Model of an ion on sidebands of two modes with a Kerr term: lowest level of a sector

A doublet (σz = ±1, σ₊ = σ₋† = |↑⟩⟨↓|) couples to untruncated oscillators a and b. In units of a's quantum,
H = a†a + 1.25b†b + 0.1σz + 0.05a†²a² + 0.2(a²σ₊ + a†²σ₋) + 0.6(b†σ₊ + bσ₋).
Enclose the lowest energy E among the states that H connects to |0,0,↓⟩ (no quanta in a, none in b).

Bounds are rounded outwards (lower ones down, upper ones up). Gaps, misses and percentage errors come from the printed numbers.

a²σ₊ annihilates |0,0,↓⟩, and b†σ₊ and a†²σ₋ alternately generate |0,0,↓⟩, |0,1,↑⟩, |2,1,↓⟩, |2,2,↑⟩, |4,2,↓⟩, …. In this chain d(n) = ⟨n|H|n⟩ and β(n) = ⟨n−1|H|n⟩², counting sites from 0.
|2j,j,↓⟩: d(2j) = 2j + 1.25j − 0.1 + 0.05(2j)(2j−1) = 0.2j² + 3.15j − 0.1, β(2j) = 0.04(2j)(2j−1).
|2j,j+1,↑⟩: d(2j+1) = 2j + 1.25(j+1) + 0.1 + 0.05(2j)(2j−1) = 0.2j² + 3.15j + 1.35, β(2j+1) = 0.36(j+1).
Thus d = −0.1, 1.35, 3.25, 4.7, 7, 8.45, 11.15, 12.6, … and β = 0, 0.36, 0.08, 0.72, 0.48, 1.08, 1.2, 1.44, ….

For any weight q > 0, a link can lower the energy by at most qψ(n)² + (β/q)ψ(n−1)², by a completed square. So H ≥ diag R, with R(n) = d(n) − q(n) − β(n+1)/q(n+1) and q(0) = 0. The weights q(2j) = 1.6(2j) and q(2j+1) = 1.6(j+1) give
R(2j) = 0.2j² + 3.15j − 0.1 − 1.6(2j) − 0.225 = 0.2j² − 0.05j − 0.325,
R(2j+1) = 0.2j² + 3.15j + 1.35 − 1.6(j+1) − 0.025(2j+1) = 0.2j² + 1.5j − 0.275.
So R = −0.325, −0.275, −0.175, 1.425, 0.375, … and E ≥ R(0) = −0.325.

Now keep sites 0 to 3 exact. Beyond site 3, R(n) ≥ R(4) = 0.375 ≥ x = −0.3189, so there the pivots of H − x, eliminated inwards by p(n) = d(n) − x − β(n+1)/p(n+1), are at least q(n). From q(4) = 6.4, rounding down:
p(3): 5.0189 − 0.48/6.4 → 4.9439
p(2): 3.5689 − 0.72/4.9439 → 3.4232
p(1): 1.6689 − 0.08/3.4232 → 1.6455
p(0): 0.2189 − 0.36/1.6455 → 0.0001
All are positive, so E ≥ −0.3189. The state ψ = (100, −36, 3, −1) has Σψ² = 11306 and Σdψ² = −1000 + 1749.6 + 29.25 + 4.7 = 783.55, and the links subtract 2(3600√0.36 + 108√0.08 + 3√0.72) ≥ 4386.1, so ⟨H⟩ ≤ (783.55 − 4386.1)/11306 ≤ −0.3186.

The coupling lowers the level by S = d(0) − E ≈ 0.219. Each row is a separate certificate, whose pivots keep more digits than the worked ones.
last site kept | lower (pivots) | upper (chain cut there) | gap/S | time
1 | −0.3190 | −0.3160 | 0.014 | 6 ms
2 | −0.31886 | −0.31867 | 8.7e-4 | 3 ms
3 | −0.3187893 | −0.3187875 | 8.2e-6 | 3 ms
4 | −0.318789087 | −0.318789037 | 2.3e-7 | 3 ms

The bound −0.325 misses by 2.8% of S, of which 97.0% is ⟨R⟩ − R(0) and 3.0% the dropped squares. Uncertified, ⟨a†a⟩ ≈ 0.00165, ⟨b†b⟩ ≈ 0.118 and ⟨σz⟩ ≈ −0.765.

Second-order perturbation theory about site 0 gives −0.1 − 0.36/1.45 ≈ −0.3483, which is too low by 13% of S. Fourth order adds (0.36/1.45²)(0.36/1.45 − 0.08/3.35) ≈ 0.0384, and the sum, −0.3099, is too high by 4.1% of S.

With the couplings scaled by λ, new round weights, and the miss and S taken from each row's upper bound:
λ | bound from the least R | E | its miss/S
0.25 | −0.11800 | [−0.11538, −0.11537] | 17%
0.5 | −0.160000 | [−0.159844, −0.159843] | 0.26%
1.5 | −0.55000 | [−0.54054, −0.54053] | 2.1%
2 | −0.8200 | [−0.7997, −0.7996] | 2.9%
3 | −1.3960 | [−1.3833, −1.3832] | 1.0%